Is there a gap in a chain of 3 species with biased exchange?

Each site of an infinite chain has the states |0⟩, |1⟩, |2⟩, and H = Σhᵢ, where hᵢ acts on 2 consecutive sites as P₁ + P₂ + P₃, with orthogonal projectors on
P₁: |01⟩ − 3|10⟩
P₂: 2|02⟩ − 3|20⟩
P₃: |12⟩ − 3|21⟩
Bound Δ, the infimum of the positive spectrum over all finite defects and domain walls between zero-energy states.

All bounds are rounded outwards (lower ones down, upper ones up). The factor after “at least” comes from the printed bounds, and is rounded down.

The moves conserve the counts N(1) and N(2). Up to period 3, the repeating patterns on which no term acts are 0, 1 and 2.

Upper bounds. H maps a finite defect in such patterns only to other shapes and positions of it, and any positive level among these is at least Δ (z is the Bloch phase per step, tried at ±1). A search of hundreds of defects for low levels gave these examples:
- …000 1 000… only hops, in steps of 1. On it 10H = 10 − 3z − 3z⁻¹. At z = 1 this is 2/5.
- …000 2 000… only hops, in steps of 1. On it 13H = 13 − 6z − 6z⁻¹. At z = 1 this is 1/13.

On 3 sites, h₁+h₂ splits the strings on which it acts into connected classes:
001 010 100 (and 3 more with this spectrum): [[1,−3,0], [−3,10,−3], [0,−3,9]]/10, eigenvalues 0, 7/10, 13/10
002 020 200 (and 1 more with this spectrum): [[4,−6,0], [−6,13,−6], [0,−6,9]]/13, eigenvalues 0, 7/13, 19/13
012 021 102 120 201 210: [[26,−39,−39,0,0,0], [−39,157,0,0,−60,0], [−39,0,157,−60,0,0], [0,0,−60,103,0,−39], [0,−60,0,0,103,−39], [0,0,0,−39,−39,234]]/130, characteristic polynomial x(x − 2)(1300x² − 2600x + 967)², eigenvalues 0, 0.494 (×2), 1.51 (×2), 2

Lower bounds. Let εₘ be the least nonzero level of m consecutive terms with open ends. Terms more than 1 apart commute, so their products are ≥ 0, and ‖h‖ ≤ 1. Squaring the block and adding its translates, as Knabe did, then gives Δ ≥ (mεₘ − 1)/(m − 1), which no length below makes positive. Gosset and Mozgunov's weights j(m + 1 − j) on the terms give (28/27)(ε₆ − 3/28) at m = 6. A semidefinite program also finds a γ for which H² − γH splits into positive m-term pieces and positive distant products, so Δ ≥ γ.
m | largest matrix | εₘ ≥ | in the class of | Gosset–Mozgunov | unknowns in the program | γ | seconds
2 | 6 | 0.4938 | 012 | none | 3 | 0.0769230 | 0.03
3 | 12 | 0.3120 | 0012 | 1/60 | – | not run | <0.01
4 | 30 | 0.2285 | 00012 | 0.0339 | – | not run | 0.02
5 | 90 | 0.1833 | 000012 | 0.0442 | – | not run | 0.04
6 | 210 | 0.1560 | 0000012 | 0.0506 | – | not run | 0.2

A short certificate, checked exactly, is M = {h₁,h₂} + ΣᵢΣ_P aᵢ(P) Pᵢ ≥ 0, where h = ΣP:
projector | a₁, a₂ | 1 − Σa
P₁ | 2/3, 10/39 | 1/13
P₂ | 6/13, 6/13 | 1/13
P₃ | 1/3, 23/39 | 1/13
The anticommutators have total weight 1 at distance 1, as in H², and farther terms commute and have products ≥ 0. So the translates of M add up to at most H² − (1/13)H, and Δ ≥ 1/13. On each class of connected states on which a term acts, M is
001 010 100 (and 1 more with this spectrum): [[100,−417,351], [−417,1862,−1833], [351,−1833,2340]]/3900, eigenvalues 0, 0.0714, 1.03
002 020 200 (and 1 more with this spectrum): [[24,−60,36], [−60,150,−90], [36,−90,54]]/169, eigenvalues 0 (×2), 228/169
012 021 102 120 201 210: eigenvalues 0, 0.000546, 0.0130, 1.53, 1.58, …
112 121 211 (and 1 more with this spectrum): [[230,−807,351], [−807,2902,−1443], [351,−1443,1170]]/3900, eigenvalues 0, 0.0963, 1.01

The certificate meets the last defect's level, so Δ = 1/13 exactly. The level ε₆ exceeds Δ by a factor of at least 2.0.